Binary alloy on the double hcp lattice, with V₁, V₁′, V₁″, V₄″ and ε_A

The infinite double hcp lattice has sites (0,0,0), (0,0,2) of type A and (0,1,−1), (1,0,1) of type B, repeated with periods (1,1,0), (−1,2,0) and (0,0,4), with metric R² = x² + xy + y² + 2z². Each site has an occupation n = 0 or 1, and H = Σ V nᵢnⱼ, counting each pair once, with couplings labelled by symmetry class. A solute atom also costs ε_A on type A. A solute atom has n = 1, and a host atom n = 0.

class | R² | example | pairs per site
1 | 3 | (0,0,0) to (1,0,1), A–B | 3
1′ | 3 | (0,0,0) to (1,1,0), A–A | 3/2
1″ | 3 | (1,0,1) to (0,2,1), B–B | 3/2
4″ | 9 | (0,1,−1) to (1,0,1), B–B, Δz = ±2 | 3/2

Bound the least energy per site E₀ at each concentration θ from 0 to 1/2, for (V₁, V₁′, V₁″, V₄″, ε_A) = (10, 2, 11, 1, 8) and (10, 4, 8, 3, 1).

With spatial averages θ = ⟨n⟩ and P = ⟨nᵢnⱼ⟩, the energy per site is E = 3V₁P₁ + (3/2)V₁′P₁′ + (3/2)V₁″P₁″ + (3/2)V₄″P₄″ + (1/2)ε_A θ_A. An inequality that holds in every state of a small cluster can be averaged over all the cluster's symmetry images. That makes it a linear constraint on these moments in any configuration, periodic or not. Below, a, b, c, … are the values on a cluster's sites, in order, and brackets give the classes of their pairs. Coexisting domains of two structures attain the chord between their points (θ, E). Kanamori's method proves a chord to be E₀ by writing E minus the chord as a sum of nonnegative terms. Overall θ = (θ_A + θ_B)/2.

For (10, 2, 11, 1, 8), E = 4θ_A + 30P₁ + 3P₁′ + (33/2)P₁″ + (3/2)P₄″. A search of periodic cells suggests these structures, with moments (θ_A, θ_B, P₁, P₁′, P₁″, P₄″):
I: the pure host; (0, 0, 0, 0, 0, 0); θ = 0, E = 0
II: solute atoms only at (1,0,1), (1,2,3), with periods (2,2,0), (−2,4,0), (0,0,4) (16-site cell, space group P6₃/mmc); (0, 1/4, 0, 0, 0, 0); θ = 1/8, E = 0
III: solute atoms only where 2y + 3z ≡ 1 mod 6 (12-site cell, space group Cmcm); (0, 1/3, 0, 0, 0, 1/9); θ = 1/6, E = 1/6
IV: solute atoms only at (0,0,0), (0,2,1), (0,0,2), (2,0,3), with periods (2,2,0), (−2,4,0), (0,0,4) (16-site cell, space group P6₃/mmc); (1/4, 1/4, 0, 0, 0, 0); θ = 1/4, E = 1
V: solute atoms only where 2x + 2y + 5z ≡ 0, 1, 2 mod 10 (20-site cell, space group Cmcm); (2/5, 1/5, 0, 2/15, 0, 1/15); θ = 3/10, E = 21/10
VI: solute atoms on type A and host atoms on type B; (1, 0, 0, 1, 0, 0); θ = 1/2, E = 7

Chord I–II is exact, as E = 4θ_A + 30P₁ + 3P₁′ + (33/2)P₁″ + (3/2)P₄″ ≥ 0.
On the tetrahedron a (0,1,−1), b (1,0,1), c (−1,1,1), d (0,2,1) [types BBBB; bc, bd, cd in class 1″; ab, ac, ad in 4″], the integer N = a+b+c+d has ⟨N⟩ = 4θ_B and ⟨N²⟩ = 4θ_B + 6P₁″ + 6P₄″, so (N−1)(N−2) ≥ 0 gives L₁ = 1 − 4θ_B + 3P₁″ + 3P₄″ ≥ 0.
Chord II–III is exact, as E − (4θ − 1/2) = (1/2)L₁ + 2θ_A + 30P₁ + 3P₁′ + 15P₁″ ≥ 0.
On the regular tetrahedron a (0,0,0), b (0,−1,1), c (1,0,1), d (−1,1,1) [types ABBB; ab, ac, ad in 1; bc, bd, cd in 1″], N = a+b+c+d has ⟨N⟩ = θ_A + 3θ_B and ⟨N²⟩ = θ_A + 3θ_B + 6P₁ + 6P₁″, so (N−1)(N−2) ≥ 0 gives L₂ = 1 − θ_A − 3θ_B + 3P₁ + 3P₁″ ≥ 0.
Chord III–IV is exact, as E − (10θ − 3/2) = (1/2)L₁ + L₂ + 27P₁ + 3P₁′ + 12P₁″ ≥ 0.
On the regular tetrahedron a (2,−1,0), b (0,0,0), c (1,1,0), d (1,0,1) [types AAAB; ad, bd, cd in 1; ab, ac, bc in 1′], N = a+b+c+d has ⟨N⟩ = 3θ_A + θ_B and ⟨N²⟩ = 3θ_A + θ_B + 6P₁ + 6P₁′, so (N−1)(N−2) ≥ 0 gives L₃ = 1 − 3θ_A − θ_B + 3P₁ + 3P₁′ ≥ 0.
On the rhombus a (0,1,−1), b (0,0,0), c (1,1,0), d (1,0,1) [types BAAB; ab, ac, bd, cd in 1; bc in 1′; ad in 4″], N = a+b+c+d has ⟨N⟩ = 2θ_A + 2θ_B and ⟨N²⟩ = 2θ_A + 2θ_B + 8P₁ + 2P₁′ + 2P₄″, so (N−1)(N−2) ≥ 0 gives L₄ = 1 − 2θ_A − 2θ_B + 4P₁ + P₁′ + P₄″ ≥ 0.
Chord IV–V is exact, as E − (22θ − 9/2) = (5/2)L₂ + (1/2)L₃ + (3/2)L₄ + 15P₁ + 9P₁″ ≥ 0.
On the sites of L₁, N = b+c+d−a has ⟨N⟩ = 2θ_B and ⟨N²⟩ = 4θ_B + 6P₁″ − 6P₄″, so N(N−1) ≥ 0 gives L₅ = θ_B + 3P₁″ − 3P₄″ ≥ 0.
Chord V–VI is exact, as E − ((49/2)θ − 21/4) = (9/4)L₂ + 3L₄ + (1/2)L₅ + (45/4)P₁ + (33/4)P₁″ ≥ 0.

The formation energies E − 55θ are −55/8 (II), −9 (III), −51/4 (IV), −72/5 (V) and −41/2 (VI). A linear program at fixed θ also bounds E₀, starting from the range that the one-site moments leave each term alone (Fréchet's inequalities). The table gives its bound at the θ of II, III, IV, V and VI as larger clusters are admitted, and the worst gap there, relative to the 31/4 by which VI beats a random arrangement with the same θ, which has E = 59/4.

θ | 1/8 | 1/6 | 1/4 | 3/10 | 1/2 | gap
each term alone (Fréchet) | 0 | 0 | 0 | 2/5 | 2 | 65%
plus L on ≤ 4 sites | 0 | 1/6 | 1 | 21/10 | 7 | 0

For (10, 4, 8, 3, 1), E = (1/2)θ_A + 30P₁ + 6P₁′ + 12P₁″ + (9/2)P₄″. The candidates are:
I: θ = 0, E = 0
II: θ = 1/8, E = 0
IV: θ = 1/4, E = 1/8
V: θ = 3/10, E = 13/10
VI: θ = 1/2, E = 13/2

Chord I–II is exact, as E = (1/2)θ_A + 30P₁ + 6P₁′ + 12P₁″ + (9/2)P₄″ ≥ 0.
Chord II–IV is exact, as E − (θ − 1/8) = (1/8)L₁ + 30P₁ + 6P₁′ + (93/8)P₁″ + (33/8)P₄″ ≥ 0.
Chord IV–V is exact, as E − ((47/2)θ − 23/4) = (3/4)L₂ + (1/2)L₃ + (9/2)L₄ + (33/4)P₁ + (39/4)P₁″ ≥ 0.
Chord V–VI is exact, as E − (26θ − 13/2) = (1/2)L₂ + 6L₄ + (1/2)L₅ + (9/2)P₁ + 9P₁″ ≥ 0.
The formation energies E − 53θ are −53/8 (II), −105/8 (IV), −73/5 (V) and −20 (VI). At θ = 1/2 the linear program's bound, with Fréchet's inequalities always kept, drops from 13/2 to 43/8 without L₄. No other single L matters there.

The searches whose results were kept took 0.01 s, with candidate clusters and inequalities already listed.